9 repelling beads joined by 8 springs into a tree

Classical beads a to i move in three dimensions. Each of the springs ab, bc, bi, cd, de, ef, eg, eh has the energy r²/2, and each of the 36 pairs of beads adds 1/r, r being their distance. Springs can cross. Enclose the lowest energy E₀.

Bounds are rounded outwards (lower ones down, upper ones up), the best c down, and energies in other dimensions up. Unless stated otherwise, gaps come from the printed bounds.

For any w > 0, 1/r ≥ m(w) − wr²/2 with m = (3/2)w^(1/3), and equality at w = 1/r³. Giving each pair a weight w leaves Σ m(w) plus a quadratic form in the positions, with the matrix Ω = L − L(w), where L is the springs' graph Laplacian and L(w) that of the weights. So Ω ⪰ 0 proves E₀ ≥ Σ m(w).

Equal weights. The degrees are 1, 3, 2, 2, 4, 1, 1, 1, 1, and det(λ − L) = λ(λ − 1)⁴(λ⁴ − 12λ³ + 47λ² − 62λ + 9). Its lowest nonzero root, 0.1649, must cover the eigenvalue 9w of L(w), so w = 0.01832 (rounded down) and E₀ ≥ 14.23.

Paths. There are 8, 11, 6, 5, 6 pairs at graph distances D = 1, 2, 3, 4, 5. Try w = c/D³. By Cauchy–Schwarz a pair's r² is at most D times the sum of r² along a shortest path, so it loads each spring there by c/D², shared equally among such paths. The loads, divided by c, are
de: 1 + 4/4 + 4/9 + 5/16 + 6/25 = 2.9969
cd: 1 + 2/4 + 6/9 + 5/16 + 6/25 = 2.7192
bc: 1 + 3/4 + 3/9 + 5/16 + 6/25 = 2.6358
ef eg eh: 1 + 3/4 + 1/9 + 1/16 + 2/25 = 2.0036
ab bi: 1 + 2/4 + 1/9 + 1/16 + 3/25 = 1.7936
Loads up to 1 keep Ω ⪰ 0, so c ≈ 0.3337. The unrounded c gives m ≈ 1.0404, 0.5202, 0.3468, 0.2601, 0.2081 and E₀ ≥ 18.67. Testing Ω directly allows c = 0.4136, for 20.06.

Free weights. E is convex in the Gram matrix of the beads, so its minimum in 8 dimensions is easy to find, and its unrounded distances give the best w, here rounded down.
pairs | D | r | w | m | r in 3D
ab bi | 1 | 1.209 | 0.565 | 1.24005 | 1.21
bc | 1 | 1.444 | 0.332 | 1.03865 | 1.44
cd | 1 | 1.441 | 0.334 | 1.04073 | 1.44
de | 1 | 1.562 | 0.262 | 0.95982 | 1.56
ef eg eh | 1 | 1.271 | 0.486 | 1.17933 | 1.27
ac ci | 2 | 2.413 | 0.0711 | 0.62141 | 2.41
ai | 2 | 1.834 | 0.162 | 0.81770 | 1.83
bd | 2 | 2.885 | 0.0416 | 0.51974 | 2.89
ce | 2 | 3.003 | 0.0369 | 0.49938 | 3.00
df dg dh | 2 | 2.434 | 0.0693 | 0.61613 | 2.43–2.44
fg fh gh | 2 | 1.943 | 0.136 | 0.77138 | 1.94
ad di | 3 | 3.785 | 0.0184 | 0.39600 | 3.79
be | 3 | 4.447 | 0.0113 | 0.33660 | 4.45
cf cg ch | 3 | 3.772 | 0.0186 | 0.39743 | 3.77
ae ei | 4 | 5.315 | 0.00666 | 0.28222 | 5.32
bf bg bh | 4 | 5.169 | 0.00724 | 0.29018 | 5.17
af ag ah fi gi hi | 5 | 6.010 | 0.0046 | 0.24947 | 5.84–6.18
Ω has the diagonal 0.163, 1.463, 1.099, 1.118, 2.218, 0.138, 0.138, 0.138, 0.163, and exact elimination finds only the positive pivots 0.163, 0.303, 0.313, 0.187, 0.194, 0.001, 0.0009, 0.0002. So E₀ ≥ 21.5521. Weights of 14 digits (<0.01 s) give 21.56131, and with the best of 150 descents in 3D,
21.56131 ≤ E₀ ≤ 21.56193.

Relative to the upper bound, the gap is 34% with equal weights, 13% with paths, 7.0% with the best c and 0.0029% with free weights. The relaxed optimum spans 4 dimensions (numerically), with Σx² = 52.4, 1.89, 1.89, 1.68 along its principal axes. The trial has Σx² = 52.4, 3.57, 1.89. Of the gap, from unrounded values, under 0.1% is the quadratic form Ω, and the tangents lose over 99.9%, led by the row of af (99.8%). The best energies found in 1D (25.8349) and in 2D (21.7143) obey the same bound.